Zero-point energy of ³²S¹²⁷I from local energies

The ²Π state of ³²S¹²⁷I, not rotating and with electron spin ignored, is modelled in cm⁻¹ on the whole line by

H = −1.69 d²/dx² + V, V = 22870y² + 700y³ + 600y⁴, y = 1 − e⁻ˣ < 1.

Here x = 1.6(r − 2.329) for a bond length r in Å, and the reduced mass 25.538 u gives the kinetic coefficient K = 1.69. V was fitted to CCSD(T)/def2-TZVPP energies from 2.12 to 2.64 Å (rms error 0.4 cm⁻¹ about its unrounded minimum) and made to keep a single well outside that range; the rounded numbers define H.

Enclose the lowest eigenvalue E₀, and test the spectroscopic formulas for ³²S¹²⁷I against it. All claims are about this model, not about experiment.

Bounds, including any figure marked "at least", are rounded outwards (lower ones down, upper ones up). Slacks and percentages come from the printed numbers.

Expanding, V = 22870(x² − 0.9694x³ + 0.5637x⁴ + …). Perturbation theory then gives levels Y₀₀ + ωₑ(v + ½) − ωₑxₑ(v + ½)², with ωₑ = 2√(1.69·22870) = 393.1935910, ωₑxₑ = 1.5488715 and Dunham's constant Y₀₀ = 0.0098144.

A Morse curve D(y − η)² has levels (2v + 1)√(KD)(1 − η) − K(v + ½)². With D = 22673.9 and η = −0.00011, V minus that curve is about −0.0002744 − 4.988y + 196.1y² + 700y³ + 600y⁴, which is at least −0.031 (lowest at y = 0.012). So

E₀ ≥ √(1.69·22673.9)·1.00011 − 1.69/4 − 0.031 ≥ 195.32.

For A = d/dx + W(y), H = K A†A + U with U = V − KW² + K(1 − y)dW/dy, so E₀ ≥ min U. A linear W repeats the Morse comparison. A term wy² in W would cancel the 700y³ at w ≈ 1.78, and keeps U bounded below for |w| < √(600/1.69) = 18.8. Take

W = −0.4847 + 116.335y + 1.78y²,
U ≈ 196.2091 + 0.0002518y − 5.277y² + 0.08211y³ + 594.6y⁴.

U has minima 196.1974 at y = −0.067 and 196.1974 at y = 0.067, so E₀ ≥ 196.197. That removes 98% of the Morse bound's slack. It is still 0.022 under the best upper bound below, 196.2193040. In an uncertified grid solution the discarded K⟨A†A⟩ accounts for under 10⁻⁵ cm⁻¹, and the rest is the mean of U above the bound.

From above, take φ = exp(−115.92x − 116.4e⁻ˣ). Integrating by parts, 232.8⟨yⁿ⁺¹⟩ = (0.96 − n)⟨yⁿ⟩ + n⟨yⁿ⁻¹⟩, so ⟨y⟩ = 0.004124, ⟨y²⟩ = 0.0042948241, ⟨y³⟩ = 1.6241×10⁻⁵ and ⟨y⁴⟩ = 5.5203×10⁻⁵. The kinetic energy is 1.69·115.92/2, and

E₀ ≤ ⟨H⟩ ≈ 97.952400 + 98.222627 + 0.011368 + 0.033122, at most 196.21952.

The local energy Hφ/φ ≈ 196.327 − 7.869y − 27.74y² + 700y³ + 600y⁴ has variance σ² = 0.24422. Also V ≥ 22690(y + 0.0004)² − 1, which puts E₁ above 582.8. Temple's inequality, E₀ ≥ ⟨H⟩ − σ²/(E₁ − ⟨H⟩), then lowers ⟨H⟩ by 0.24422/(582.8 − 196.21952) ≈ 0.000632, to E₀ ≥ 196.21888.

Now multiply φ by a polynomial F(y). Any positive ψ gives Barta's bound E₀ ≥ min Hψ/ψ, which is the factorization with W = −ψ′/ψ; a linear program chooses F for it. Temple's bound uses the F of lowest energy (Ritz's). Each slack is the distance below 196.2193040, relative to the anharmonic shift |E₀ − ωₑ/2| = 0.377.

degree ≤ | Barta | slack | Temple | slack | Ritz (upper) | time
0 | 64.28 | 35000% | 196.21888 | 0.11% | 196.21952 | 200 ms
2 | 195.63 | 156% | 196.21894 | 0.097% | 196.21949 | 400 ms
4 | 196.172 | 13% | 196.2193034 | 0.00016% | 196.2193042 | 500 ms
6 | 196.2178 | 0.40% | 196.2193039 | 2.7×10⁻⁵% | 196.2193040 | 700 ms
8 | 196.219274 | 0.0080% | 196.2193039 | 2.7×10⁻⁵% | 196.2193040 | 2.5 s

Barta's certificate for degree ≤ 6 is F = 1 + 0.004821y + 0.032274y² − 0.568y³ − 0.811y⁴ − 0.564y⁵ + 0.91y⁶. Its local energy dips to 196.21780 at y = −0.129, 196.21781 at y = −0.011 and 196.21780 at y = 0.098, while φ has an rms width of 0.065 in y. Sturm's theorem shows that neither F nor (H − 196.2178)(Fφ)/φ has a root with y ≤ 1.

Barta's bound passes Temple's for φ alone at degree 8. For ³²S¹²⁷I the best enclosure is 196.2193039 ≤ E₀ ≤ 196.2193040 cm⁻¹. Hence ωₑ/2 = 196.597 is too high by at least 0.37, ωₑ/2 − ωₑxₑ/4 = 196.20958 is too low by at least 0.0097 and ωₑ/2 − ωₑxₑ/4 + Y₀₀ = 196.2193920 is too high by at least 8.7×10⁻⁵.

Gaps and ratios use the printed bounds unless stated. Intermediate decimals and uncertified values are each rounded from full precision. The final lower bound is the table's at degree 6, and the worked certificates are lower rungs.